The Neumann gap of a polyomino of 16 squares

· · · A · · · ·
· · B C · · · ·
· D E F G H I J
K L M N · O P ·

With ∂ψ/∂n = 0 on the boundary of these 16 unit squares, the continuum −∇² has λ₁ = 0. Bound λ₂. Where does the comparison with a graph lose?

Bounds are rounded outwards (lower ones down, upper ones up). Widths come from the printed bounds.

Let m be the mean of ψ on a square. Over adjacent pairs, Σ(m − m′)² ≤ ∫|∇ψ|², and the variance within the squares is at most ∫|∇ψ|²/π². Adding the variances between and within them gives 1/λ₂ ≤ 1/a + 1/π², where a is the gap of the squares' graph Laplacian.

Dropping BE, LM, MN and OP leaves a tree. Join every pair of squares by its path. By Cauchy–Schwarz, 16/a is at most the largest total length of the paths through one link.

link | smaller side | sizes | each side's summed distances to it | total length
FG | GHIJOP | 6, 10 | 11, 18 | 6×10 + 10×11 + 6×18 = 278
GH | HIJOP | 5, 11 | 6, 28 | 5×11 + 11×6 + 5×28 = 261
EF | DEKLM | 5, 11 | 7, 23 | 5×11 + 11×7 + 5×23 = 247
HI | IJP | 3, 13 | 2, 40 | 3×13 + 13×2 + 3×40 = 185
DE | DKL | 3, 13 | 3, 35 | 3×13 + 13×3 + 3×35 = 183
CF | ABC | 3, 13 | 2, 30 | 3×13 + 13×2 + 3×30 = 155
DL | KL | 2, 14 | 1, 48 | 2×14 + 14×1 + 2×48 = 138
KL | K | 1, 15 | 0, 62 | 15 + 62 = 77
IJ | J | 1, 15 | 0, 54 | 15 + 54 = 69
IP | P | 1, 15 | 0, 54 | 15 + 54 = 69
AC | A | 1, 15 | 0, 44 | 15 + 44 = 59
BC | B | 1, 15 | 0, 44 | 15 + 44 = 59
HO | O | 1, 15 | 0, 44 | 15 + 44 = 59
EM | M | 1, 15 | 0, 40 | 15 + 40 = 55
FN | N | 1, 15 | 0, 34 | 15 + 34 = 49

So a ≥ 8/139 and λ₂ ≥ 0.0572. The full Laplacian has the diagonal (1, 2, 3, 2, 4, 4, 2, 3, 3, 1, 1, 3, 3, 2, 2, 2). With 0.104 taken off it, the pivots are 0.896, 1.90, 1.25, 1.90, 2.62, 2.33, 1.47, 2.21, 2.44, 0.487, 0.896, 1.10, 0.804, −1.67, 1.40, 0.0057. Only N's is negative, so a > 0.104 and λ₂ ≥ 0.102. From above, try a bilinear ψ with these corner values:

  ·   ·   ·  −9  −9   ·   ·   ·   ·
  ·   · −10  −9  −9   ·   ·   ·   ·
  · −13 −11  −9  −3   9  18  23  24
−15 −14 −12  −9  −3  12  19  22  24
−15 −14 −12  −9  −8  18  19  21   ·

Summed from A to P, ∫|∇ψ|² = (0 + 16 + 144 + 30 + 40 + 216 + 1116 + 412 + 100 + 16 + 6 + 24 + 54 + 136 + 186 + 40)/6 = 1268/3, ∫ψ² = (2916 + 3430 + 2088 + 5640 + 3802 + 1404 + 1062 + 7774 + 15178 + 19468 + 7572 + 6096 + 3996 + 1954 + 10488 + 14782)/36 = 53825/18 and ∫ψ = −1. Without its mean, ψ gives λ₂ ≤ 0.142. On triangles of diameter h, Crouzeix–Raviart elements with Liu's correction, and conforming linear ones, give these lower and upper bounds:

h | edges | lower | upper | width/upper | time
1 | 109 | 0.113 | 0.143 | 21% | 10 ms
1/2 | 410 | 0.120 | 0.133 | 9.8% | 30 ms
1/4 | 1588 | 0.1240 | 0.1288 | 3.7% | 50 ms
1/8 | 6248 | 0.1254 | 0.1273 | 1.5% | 0.4 s (also bounding λ₃ to λ₆)

Test each step on an accurate normalized trial state, of energy 0.1263 (uncertified). Its Σ(m − m′)² is 0.106, which is 84% of that energy. Its means carry 99.0% of the norm, and their Rayleigh quotient on the graph is 0.107, against a ≈ 0.105. The largest jumps in m are 0.19 at GH, 0.18 at FG, 0.099 at HI and 0.077 at EF.